Ising model on the triangular lattice, with J₁, J₂, J₃, J₄, J₅ and h

The infinite triangular lattice consists of the integer points (x, y), with metric R² = x² + xy + y². Each site has a spin σ = ±1, and H = Σ J σᵢσⱼ − Σ h σᵢ, counting each pair once, with couplings labelled by symmetry class.

class | R² | example | pairs per site
1 | 1 | (0,0) to (1,0) | 3
2 | 3 | (0,0) to (1,1) | 3
3 | 4 | (0,0) to (2,0) | 3
4 | 7 | (0,0) to (2,1) | 6
5 | 9 | (0,0) to (3,0) | 3

Bound the ground-state energy per site, E₀, for (J₁, J₂, J₃, J₄, J₅, h) = (5, 3, −2, −1, −1, 19), (5, −1, −1, −1, 1, 18), (−12, 6, 2, 5, 2, 28), (4, 1, 1, −3, 2, 26) and (5, 1, −1, −1, −1, 17).

With spatial averages M = ⟨σ⟩ and C = ⟨σᵢσⱼ⟩, the energy per site is E = 3J₁C₁ + 3J₂C₂ + 3J₃C₃ + 6J₄C₄ + 3J₅C₅ − hM. An inequality that holds in every state of a small cluster can be averaged over all the cluster's symmetry images. That makes it a linear constraint on these moments in any configuration, periodic or not. Below, a, b, c, … are the values on a cluster's sites, in order, and brackets give the classes of their pairs. Each step adds a constraint that the last optimum violates, and minimizes E again. The steps were picked from a wider search, with the final certificate known.

For (5, 3, −2, −1, −1, 19), E = −19M + 15C₁ + 9C₂ − 6C₃ − 6C₄ − 3C₅. Term by term, E ≥ −58 at the moments (M, C₁, C₂, C₃, C₄, C₅) = (1, −1, −1, 1, 1, 1).
On the pair a (0,0), b (1,0) [in class 1], L₁ = ⟨(1−a)(1−b)⟩ = 1 − 2M + C₁ ≥ 0. It was −2 at the last optimum; now linear programming gives E ≥ −39 at (0, −1, −1, 1, 1, 1).
On the right triangle a (0,0), b (2,0), c (1,2) [bc in class 2; ab in 3; ac in 4], ⟨(b+c−a)²⟩ = 3 + 2C₂ − 2C₃ − 2C₄ ≥ 1, as the sum is odd, so L₂ = 1 + C₂ − C₃ − C₄ ≥ 0. It was −2; now E ≥ −27 at (0, −1, −1, 1, −1, 1).
On (0,0), (1,0), (0,1) [all pairs in class 1], (a+b+c)² ≥ 1 gives L₃ = 1 + 3C₁ ≥ 0. It was −2; now E ≥ −70/3 at (1/3, −1/3, −1, 1, −1, 1).
On (0,0), (1,1) [in class 2], L₄ = ⟨(1−a)(1−b)⟩ = 1 − 2M + C₂ ≥ 0. It was −2/3; now E ≥ −64/3 at (1/3, −1/3, −1/3, 1, −1/3, 1).
On (0,0), (1,0), (3,0) [ab in 1; bc in 3; ac in 5], (a+b−c)² ≥ 1 gives L₅ = 1 + C₁ − C₃ − C₅ ≥ 0. It was −4/3, but (1/3, −1/3, −1/3, −1/3, 1, 1) still reaches −64/3.
On (1,0), (3,1), (0,2) [ac in 2; ab, bc in 4], (a−b+c)² ≥ 1 gives L₆ = 1 + C₂ − 2C₄ ≥ 0. It was −4/3; now E ≥ −58/3 at (1/3, −1/3, −1/3, 1/3, 1/3, 1/3).
On a (0,0), b (1,0), c (3,0), d (0,1) [ab, ad, bd in 1; bc in 3; cd in 4; ac in 5], ⟨(a+b−c+d−1)²⟩ = 5 − 4M + 6C₁ − 2C₃ − 2C₄ − 2C₅ ≥ 1, so L₇ = 2 − 2M + 3C₁ − C₃ − C₄ − C₅ ≥ 0. It was −2/3; now E ≥ −52/3 at (1/3, −1/3, −1/3, 1, −1/3, −1/3).
On the rhombus a (1,−1), b (−1,0), c (2,0), d (0,1) [ab, ac, ad, bd, cd in 2; bc in 5], ⟨(a+b+c+d−1)²⟩ = 5 − 8M + 10C₂ + 2C₅ ≥ 1, so L₈ = 2 − 4M + 5C₂ + C₅ ≥ 0. It was −4/3; now E ≥ −31/2 at (1/2, 0, 0, 1, 0, 0).
The certificate is E + 31/2 = (15/8)L₁ + (13/8)L₂ + (1/2)L₄ + (35/8)L₇ + (11/8)L₈, in which no term is negative. From above, a search of periodic cells suggests σ = −1 only at (0,0), with periods (2,0), (0,2) (4-site 2×2 cell). Per cell 6 of 12, 6 of 12, 0 of 12, 12 of 24 and 6 of 12 pairs are antiparallel, which matches the optimum, so E₀ = −31/2.
Relative to the ordering energy (a uniformly random configuration’s energy minus this one’s), 31/2, the gap went 274%, 152%, 74%, 51%, 38%, 38%, 25%, 12%, 0, and dropping one constraint reopens it to 5.4% (L₁), 4.7% (L₂), 1.6% (L₄), 20% (L₇) or 12% (L₈). The simpler choice of σ = −1 only where y ≡ 0 mod 3 (3-site cell) has moments (1/3, 1/9, −1/3, 1/9, 1/9, 1), so the certificate's nonzero terms are L₁ = 4/9, L₂ = 4/9 and L₇ = 4/9, and it lies (15/8)·(4/9) + (13/8)·(4/9) + (35/8)·(4/9) = 7/2 above the lower bound.

For (5, −1, −1, −1, 1, 18), E = −18M + 15C₁ − 3C₂ − 3C₃ − 6C₄ + 3C₅. With L₁ to L₈, E ≥ −24 at (1/2, 0, 1, 1, 1, −1).
On a (−1,−1), b (0,0), c (1,0), d (0,1) [bc, bd, cd in 1; ab in 2; ac, ad in 4], ⟨(b+c+d−a−1)²⟩ = 5 − 4M + 6C₁ − 2C₂ − 4C₄ ≥ 1, so L₉ = 2 − 2M + 3C₁ − C₂ − 2C₄ ≥ 0. It was −2; now E ≥ −18 at (1, 1, 1, 1, 1, −1).
On (0,0), (3,0) [in class 5], L₁₀ = ⟨(1−a)(1−b)⟩ = 1 − 2M + C₅ ≥ 0. It was −2; now E ≥ −16 at (1/3, −1/3, 1, 1, −1/3, −1/3).
On a (0,0), b (1,0), c (0,1), d (2,1), e (1,2) [ab, ac, bc, de in 1; bd, ce in 2; be, cd in 3; ad, ae in 4], ⟨(a+b+c−d−e)²⟩ = 5 + 8C₁ − 4C₂ − 4C₃ − 4C₄ ≥ 1, so L₁₁ = 1 + 2C₁ − C₂ − C₃ − C₄ ≥ 0. It was −4/3; now E ≥ −68/5 at (1/3, −1/3, −1/15, 1/5, 1/5, −1/3).
On a (0,0), b (1,0), c (2,0), d (0,1), e (1,1) [ab, ad, bc, bd, be, ce, de in 1; ae, cd in 2; ac in 3], ⟨(a+b+c+d+e−2)²⟩ = 9 − 20M + 14C₁ + 4C₂ + 2C₃ ≥ 1, so L₁₂ = 4 − 10M + 7C₁ + 2C₂ + C₃ ≥ 0. It was −8/5; now E ≥ −40/3 at (5/9, 1/9, 1/9, 5/9, 5/9, 1/9).
On a (0,−1), b (1,0), c (2,0), d (0,1), e (1,1) [bc, bd, be, ce, de in 1; ab, cd in 2; ad in 3; ac, ae in 4], ⟨(b+c+d+e−a−2)²⟩ = 9 − 12M + 10C₁ − 2C₃ − 4C₄ ≥ 1, so L₁₃ = 4 − 6M + 5C₁ − C₃ − 2C₄ ≥ 0. It was −4/9; now E ≥ −13 at (1/2, 0, 1/3, 1/3, 1/3, 0).
The certificate is E + 13 = (3/2)L₁ + L₉ + 3L₁₀ + (5/2)L₁₁ + (1/4)L₁₂ + (3/4)L₁₃. Take σ = −1 only where x − y ≡ 0 mod 4 (4-site cell). Per cell 6 of 12, 4 of 12, 4 of 12, 8 of 24 and 6 of 12 pairs are antiparallel, which matches the optimum, so E₀ = −13.
Relative to the ordering energy, 13, the gap went 85%, 38%, 23%, 4.6%, 2.6%, 0, and dropping one constraint reopens it to 3.8% (L₁), 15% (L₉), 38% (L₁₀), 23% (L₁₁), 2.6% (L₁₂) or 2.6% (L₁₃). For general couplings the multipliers are (24J₄ + 3h − 6J₁ − 24J₂ − 18J₅)/4 on L₁, 2J₃ − J₂ − 2J₄ on L₉, 3J₅ on L₁₀, (6J₁ − 4J₂ − 4J₃ + 16J₄ + 6J₅ − h)/4 on L₁₁, (6J₁ + 4J₂ + 4J₃ + 8J₄ + 6J₅ − h)/8 on L₁₂ and (12J₂ + h − 6J₁ − 12J₃ − 24J₄ − 6J₅)/8 on L₁₃. Varying J₂ alone, the proof holds for −3/2 ≤ J₂ ≤ −3/4. Below −3/2 the structure is beaten by σ = +1 everywhere, with moments (1, 1, 1, 1, 1, 1).

For (−12, 6, 2, 5, 2, 28), E = −28M − 36C₁ + 18C₂ + 6C₃ + 30C₄ + 6C₅. With L₁ to L₁₃, E ≥ −86 at (1/2, 1, 0, −1, −1, 0).
On (0,0), (2,1) [in class 4], L₁₄ = ⟨(1−a)(1−b)⟩ = 1 − 2M + C₄ ≥ 0. It was −1; now E ≥ −408/5 at (0, 1, −1/5, −1, −1, −1).
On (0,0), (1,0), (1,1) [ab, bc in 1; ac in 2], (a−b+c)² ≥ 1 gives L₁₅ = 1 − 2C₁ + C₂ ≥ 0. It was −6/5; now E ≥ −60 at (0, 1, 1, −1, −1, −1).
On (3,0), (0,1), (1,3) [all pairs in class 4], (a+b+c)² ≥ 1 gives L₁₆ = 1 + 3C₄ ≥ 0. It was −2; now E ≥ −136/3 at (1/3, 1, 1, −1, −1/3, −1/3).
On (0,0), (2,0), (0,2) [all pairs in class 3], (a+b+c)² ≥ 1 gives L₁₇ = 1 + 3C₃ ≥ 0. It was −2; now E ≥ −124/3 at (1/3, 1, 1, −1/3, −1/3, −1/3).
On (0,0), (1,0), (2,0) [ab, bc in 1; ac in 3], (a−b+c)² ≥ 1 gives L₁₈ = 1 − 2C₁ + C₃ ≥ 0. It was −4/3; now E ≥ −596/15 at (1/3, 7/15, −1/15, −1/15, −1/3, −1/3).
On (0,−3), (−3,0), (1,1) [ab in 5; ac, bc in a further class 10, with R² = 21], (a+b−c)² ≥ 1 gives 1 + C₅ − 2C₁₀ ≥ 0. On the rhombus a (1,−1), b (3,0), c (−2,1), d (0,2) [ab, ac, ad, bd, cd in 4; bc in 10], ⟨(a+b+c+d−1)²⟩ = 5 − 8M + 10C₄ + 2C₁₀ ≥ 1, so 2 − 4M + 5C₄ + C₁₀ ≥ 0. Adding these two with weights 1 and 2 cancels C₁₀ and leaves L₁₉ = 5 − 8M + 10C₄ + C₅ ≥ 0. It was −4/3; now E ≥ −1652/45 at (1/9, 19/45, −7/45, −7/45, −1/3, −7/9).
On a (2,−1), b (0,0), c (1,0), d (3,0), e (0,1), f (1,2), add these lines, whose means follow the arrows:
  c − (a + b + d + e + f) → −4M
  be − (ac + bc + ce) → −2C₁
  ab + ad + ef → 3C₂
  ae + df − (cd + cf) → 0, in class 3
  af + bf + de → 3C₄
  bd → C₅
Over 2⁶ states the least sum is −3, so L₂₀ = 3 − 4M − 2C₁ + 3C₂ + 3C₄ + C₅ ≥ 0. It was −8/15; now E ≥ −316/9 at (1/9, 5/9, 1/9, 1/9, −1/3, −7/9).
On a (1,−1), b (−1,0), c (0,0), d (1,0), e (2,0), f (0,1), add:
  c + d − (a + b + e + f) → −2M
  cd − (ac + ad + bc + cf + de + df) → −5C₁
  ab + ae + af + bf + ef → 5C₂
  −(bd + ce) → −2C₃
  be → C₅
Over 2⁶ states the least sum is −3, so L₂₁ = 3 − 2M − 5C₁ + 5C₂ − 2C₃ + C₅ ≥ 0. It was −4/9; now E ≥ −172/5 at (1/5, 7/15, −1/15, −1/15, −1/3, −1/15).
The certificate is E + 172/5 = (11/5)L₁₅ + (7/5)L₁₆ + (46/5)L₁₈ + (9/5)L₁₉ + (13/5)L₂₀ + (8/5)L₂₁. Take σ = −1 only where y ≡ 0, 1 mod 5 (5-site cell). Per cell 4 of 15, 8 of 15, 8 of 15, 20 of 30 and 8 of 15 pairs are antiparallel, which matches the optimum, so E₀ = −172/5.
Relative to the ordering energy, 172/5, the gap went 150%, 137%, 74%, 32%, 20%, 16%, 6.7%, 2.1%, 0, and dropping one constraint reopens it to 1.0% (L₁₅), 4.2% (L₁₆), 9.8% (L₁₈), 6.5% (L₁₉), 2.2% (L₂₀) or 2.1% (L₂₁). As M = 1/5 − (17/20)L₁₅ + (11/20)L₁₆ + (2/5)L₁₈ − (3/20)L₁₉ − (1/20)L₂₀ + (1/5)L₂₁, any configuration within ε of E₀ has 1/5 − (17/44)ε ≤ M ≤ 1/5 + (11/28)ε.

For (4, 1, 1, −3, 2, 26), E = −26M + 12C₁ + 3C₂ + 3C₃ − 18C₄ + 6C₅. With L₁ to L₂₁, E ≥ −70/3 at (2/3, 1/3, 1/3, −1/3, 2/3, 1/3).
On (0,0), (2,0) [in class 3], L₂₂ = ⟨(1−a)(1−b)⟩ = 1 − 2M + C₃ ≥ 0. It was −2/3; now E ≥ −328/15 at (1/3, −1/15, 1/15, −1/3, 8/15, −1/3).
On (0,0), (2,1), (1,2) [bc in 1; ab, ac in 4], (b+c−a)² ≥ 1 gives L₂₃ = 1 + C₁ − 2C₄ ≥ 0. It was −2/15; now E ≥ −108/5 at (3/5, 1/5, 1/5, 1/5, 3/5, 1/5).
On the centred hexagon a (1,0), b (2,0), c (0,1), d (1,1), e (2,1), f (0,2), g (1,2), add:
  −4(a + b + c + d + e + f + g) → −28M
  ab + ac + ad + bd + be + cd + cf + de + df + dg + eg + fg → 12C₁
  ae + af + bc + bg + cg + ef → 6C₂
  ag + bf + ce → 3C₃
Over 2⁷ states the least sum is −11, so L₂₄ = 11 − 28M + 12C₁ + 6C₂ + 3C₃ ≥ 0. It was −8/5; now E ≥ −148/7 at (5/7, 3/7, 3/7, 3/7, 5/7, 3/7).
The certificate is E + 148/7 = (15/7)L₆ + (6/7)L₉ + 6L₁₀ + (15/7)L₂₂ + 6L₂₃ + (2/7)L₂₄. Take σ = −1 only where 2x − y ≡ 0 mod 7 (7-site √7×√7 cell). Per cell 6 of 21, 6 of 21, 6 of 21, 6 of 42 and 6 of 21 pairs are antiparallel, which matches the optimum, so E₀ = −148/7.
Relative to the ordering energy, 148/7, the gap went 10%, 3.4%, 2.2%, 0, and dropping one constraint reopens it to 0.51% (L₆), 39% (L₁₀), 4.1% (L₂₂), 3.4% (L₂₃) or 2.2% (L₂₄). Dropping just L₉ costs nothing. The simpler choice of σ = +1 everywhere has moments (1, 1, 1, 1, 1, 1), so the certificate's nonzero term is L₂₄ = 4, and it lies (2/7)·4 = 8/7 above the lower bound.

For (5, 1, −1, −1, −1, 17), E = −17M + 15C₁ + 3C₂ − 3C₃ − 6C₄ − 3C₅. With L₁ to L₂₄, E ≥ −1381/112 at (47/112, −1/56, −1/14, 13/28, 13/28, 5/28).
On a (1,−1), b (0,0), c (1,0), d (3,0), e (0,1) [ab, ac, bc, be, ce in 1; ae in 2; cd in 3; ad, de in 4; bd in 5], ⟨(a+b+c−d+e−2)²⟩ = 9 − 12M + 10C₁ + 2C₂ − 2C₃ − 4C₄ − 2C₅ ≥ 1, so L₂₅ = 4 − 6M + 5C₁ + C₂ − C₃ − 2C₄ − C₅ ≥ 0. It was −1/4; now E ≥ −153/13 at (3/13, −3/13, −3/13, 5/13, 5/13, 1/13).
On a (1,0), b (3,0), c (0,1), d (1,1), e (3,1), f (0,2), g (2,2), add:
  ac + ad + be + cd + cf + df + eg → 7C₁
  af + bg − (bd + dg) → 0, in class 2
  −(ab + de + fg) → −3C₃
  −(ae + ag + bc + bf + cg + ef) → −6C₄
  −ce → −C₅
Over 2⁷ states the least sum is −3, so L₂₆ = 3 + 7C₁ − 3C₃ − 6C₄ − C₅ ≥ 0. It was −28/13; now E ≥ −151/13 at (5/13, 1/13, −3/13, 1/13, 5/13, 1).
On a (1,−2), b (2,−2), c (0,−1), d (1,−1), e (3,−1), f (−1,0), g (2,0), k (3,0), l (−2,1), m (−1,1), o (2,1), p (−2,2), r (0,2), s (1,2), t (−1,3), u (0,3), add:
  −(d + g + m + r) − 2(a + k + l + u) − 5(c + f + o + s) → −32M
  3(ac + cd + fl + fm + go + ko + rs + su) + 2(ad + cf + gk + lm + os + ru) + ab + bd + eg + ek + lp + mp + rt + tu → 44C₁
  2(bc + eo + fp + st) + dg + mr − (be + pt) → 8C₂
  −(af + cl + ks + ou) − 2(bg + de + dm + gr + mt + pr) → −16C₃
  −(am + cg + dl + do + fr + gu + kr + ms) − 2(ae + bk + dr + gm + lt + pu) → −20C₄
  −(bm + cr + dp + ds + er + fg + gt + mo) − 2(al + bo + ce + ft + ku + ps) → −20C₅
Over 2¹⁶ states the least sum is −36, so L₂₇ = 9 − 8M + 11C₁ + 2C₂ − 4C₃ − 5C₄ − 5C₅ ≥ 0. It was −12/13; now E ≥ −289/25 at (11/25, 1/25, −3/25, 13/25, 1/5, 13/25).
The certificate is E + 289/25 = (6/25)L₄ + (33/50)L₇ + (7/50)L₂₄ + (9/5)L₂₅ + (6/25)L₂₆ + (3/50)L₂₇. Take σ = −1 only at (−1,0), (0,0), (2,0), (0,2), (2,2), (−1,3), (2,3), with periods (5,0), (0,5) (25-site 5×5 cell). Per cell 36 of 75, 42 of 75, 18 of 75, 60 of 150 and 18 of 75 pairs are antiparallel, which matches the optimum, so E₀ = −289/25.
Relative to the ordering energy, 289/25, the gap went 6.7%, 1.8%, 0.48%, 0, and dropping one constraint reopens it to 0.099% (L₇), 0.20% (L₂₄), 3.6% (L₂₅), 1.8% (L₂₆) or 0.48% (L₂₇). Dropping just L₄ costs nothing. As C₂ = −3/25 + (37/25)L₄ + (33/25)L₇ + (7/25)L₂₄ − (12/5)L₂₅ + (12/25)L₂₆ + (3/25)L₂₇, any configuration within ε of E₀ has −3/25 − (4/3)ε ≤ C₂ ≤ −3/25 + (37/6)ε.

The searches whose results were kept took 2 s.